Exactly solvable pieces for the spin-5/2 Heisenberg model on a 1/4-depleted simple cubic lattice, J = (1, 2/3, 3/4, 1/2)

Spins 5/2 sit on an infinite simple cubic lattice with 1/4 of its sites removed. Its 3D cell has six sites (A, B1, B2, C, D1, D2), and B2(1,0,0) is B2 shifted by (1,0,0) cells. Each cell's twelve bonds form four symmetry classes:
class 1, J₁ = 1: B1–B2, B1–B2(1,0,0), B1–B2(0,1,0), B1–B2(1,1,0) (making sheets)
class 2, J₂ = 2/3: A–C, A–C(−1,0,0), A–C(0,−1,0), A–C(−1,−1,0) (making sheets)
class 3, J₃ = 3/4: B1–D1, B2–D2 (making dimers)
class 4, J₄ = 1/2: A–D1, A–D2(0,0,−1) (making three-site paths)
H = Σ J Sᵢ·Sⱼ counts each bond once, with ħ = 1. Bound the ground-state energy per site, e.

Decimal bounds are rounded outwards (lower ones down, upper ones up). Gaps and percentages come from the printed numbers.

Let cₖ be the mean of ⟨S·S⟩ over class k. The classes have 2/3, 2/3, 1/3 and 1/3 bonds per site, so e = (2/3)c₁ + (4/9)c₂ + (1/4)c₃ + (1/6)c₄. An operator inequality on a small piece, averaged over its symmetry copies, constrains c₁, c₂, c₃ and c₄ in any state. Minimizing e under such constraints gives a lower bound. A piece's sites are numbered as listed, and a sum of spins shares its letter with its quantum number.

Single bonds allow −35/4 ≤ c₁, c₂, c₃, c₄ ≤ 25/4, so e ≥ −1925/144, with the optimum c = (−35/4, −35/4, −35/4, −35/4).

Stars.
(a) On the two-arm star {D1, A, B1}, K = S₂+S₃ and T = S₁+K give S₁·K = (1/2)T(T+1) − (1/2)K(K+1) − 35/8, with minimum −15 at (K, T) = (5, 5/2) (next −25/2 at (4, 3/2), then −23/2 at (5, 7/2)). Its bonds 1–3 (class 3) and 1–2 (class 4) give c₃ + c₄ ≥ −15, which the last optimum's −35/2 violates.
(b) On the four-arm star {A, C, C(−1,0,0), C(0,−1,0), C(−1,−1,0)}, K = S₂+S₃+S₄+S₅ and T = S₁+K give S₁·K = (1/2)T(T+1) − (1/2)K(K+1) − 35/8, with minimum −55/2 at (K, T) = (10, 15/2) (next −25 at (9, 13/2), then −45/2 at (8, 11/2)). Its four bonds of class 2 give 4c₂ ≥ −55/2, which the last optimum's −35 violates.
(c) On the five-arm star {B1, B2, D1, B2(1,0,0), B2(0,1,0), B2(1,1,0)}, K = S₂+…+S₆ and T = S₁+K give S₁·K = (1/2)T(T+1) − (1/2)K(K+1) − 35/8, with minimum −135/4 at (K, T) = (25/2, 10) (next −125/4 at (23/2, 9), then −115/4 at (21/2, 8)). Its bonds 1–2, 1–4, 1–5, 1–6 (class 1) and 1–3 (class 3) give 4c₁ + c₃ ≥ −135/4, which the last optimum's −175/4 violates.
(d) On the six-arm star {A, C, D1, C(−1,0,0), C(0,−1,0), D2(0,0,−1), C(−1,−1,0)}, K = S₂+…+S₇ and T = S₁+K give S₁·K = (1/2)T(T+1) − (1/2)K(K+1) − 35/8, with minimum −40 at (K, T) = (15, 25/2) (next −75/2 at (14, 23/2), then −35 at (13, 21/2)). Its bonds 1–2, 1–4, 1–5, 1–7 (class 2) and 1–3, 1–6 (class 4) give 4c₂ + 2c₄ ≥ −40, which the last optimum's −105/2 violates.
By (a), (b), (c) and (d), e = (1/12)(c₃ + c₄) + (5/72)(4c₂) + (1/6)(4c₁ + c₃) + (1/24)(4c₂ + 2c₄) ≥ −5/4 − 275/144 − 45/8 − 5/3 = −1505/144, now at c = (−25/4, −55/8, −35/4, −25/4).

Complete multipartite pieces.
(e) On the square {A, A(1,0,0), C, C(0,−1,0)} (opposite corners first), K = S₁+S₂, L = S₃+S₄ and T = K+L give K·L = (1/2)T(T+1) − (1/2)L(L+1) − (1/2)K(K+1), with minimum −30 at (K, L, T) = (5, 5, 0) (next −29 at (5, 5, 1)). Its four bonds of class 2 give 4c₂ ≥ −30, which the last optimum's −55/2 satisfies.
They gain nothing, as c = (−25/4, −55/8, −35/4, −25/4) still satisfies both inequalities kept for these pieces. The other is 4c₁ ≥ −30, from equal weights on the square {B1, B1(1,0,0), B2(1,0,0), B2(1,1,0)} (opposite corners first).

Trial states give upper bounds.
Put B2, C and D1 down and A, B1 and D2 up, reversing with each step along the third axis. Then 4 of 4, 4 of 4, 2 of 2 and 2 of 2 bonds are antiparallel, so c = (−25/4, −25/4, −25/4, −25/4) and e ≤ −1375/144 < −9.5486.
On each antiparallel bond, with i up and j down, now apply exp(−2iθ SˣᵢSʸⱼ), and write s = sin θ, u = cos θ. These gates commute, and a partner of spin S shortens a site's mean spin by u^(2S). Summing 2S over a site's partners gives m = 30 (A), 25 (B1, B2), 20 (C) and 10 (D1, D2). With g = uᵐ⁻¹, a gated bond's ⟨S·S⟩ is multiplied by gᵢgⱼ + s(gᵢ + gⱼ):
  c₁ = −(25/4)u⁴⁸ − (25/2)su²⁴
  c₂ = −(25/4)u⁴⁸ − (25/4)su¹⁹ − (25/4)su²⁹
  c₃ = −(25/4)u³³ − (25/4)su⁹ − (25/4)su²⁴
  c₄ = −(25/4)u³⁸ − (25/4)su⁹ − (25/4)su²⁹
At s = 0.04, c ≈ (−6.5048, −6.5049, −6.5805, −6.5552) and e ≤ −9.9652.

Each row keeps the pieces above it, except in the last column. Gaps run from the exact fractions above to the −9.9652 of the gated state, relative to its magnitude.
pieces added | inequalities kept for these pieces (the strongest for each left side) | e ≥ | gap | e ≥ from these and single bonds
single bonds | 8 | −13.3681 | 34% | −13.3681
stars | 12 | −10.4514 | 4.9% | −10.4514
complete multipartite pieces | 2 | −10.4514 | 4.9% | −11.9792
The last column also rests on:
  for complete multipartite pieces, e = (1/4)c₃ + (1/6)c₄ + (1/9)(4c₂) + (1/6)(4c₁) ≥ −35/16 − 35/24 − 10/3 − 5 = −575/48
Of the inequalities kept in all rows together, eight aren't printed above, as no bound in the table needs them.

So −10.4514 ≤ e ≤ −9.9652. The gated state leaves slack 1.8643 in (a), 1.4804 in (b), 1.1503 in (c) and 0.8700 in (d). Multiplied by 1/12, 5/72, 1/6 and 1/24, that is 32.0%, 21.1%, 39.4% and 7.5% of the gap of 0.4862. With e ≤ −9.9652, single bonds and the lettered inequalities force −7.709 ≤ c₁ ≤ −5.520; −6.875 ≤ c₂ ≤ −5.312; c₃ ≤ −2.915; c₄ ≤ −3.332.

Varying J₂ alone also uses:
  2c₄ ≥ −15, from equal weights on the two-arm star {A, D1, D2(0,0,−1)}
The bound is then a broken line:
J₂ | optimal c | e ≥
0 to 1/4 | (−105/16, −25/4, −15/2, −15/2) | −15/2 − (25/6)J₂
1/4 to 2 | (−25/4, −55/8, −35/4, −25/4) | −355/48 − (55/12)J₂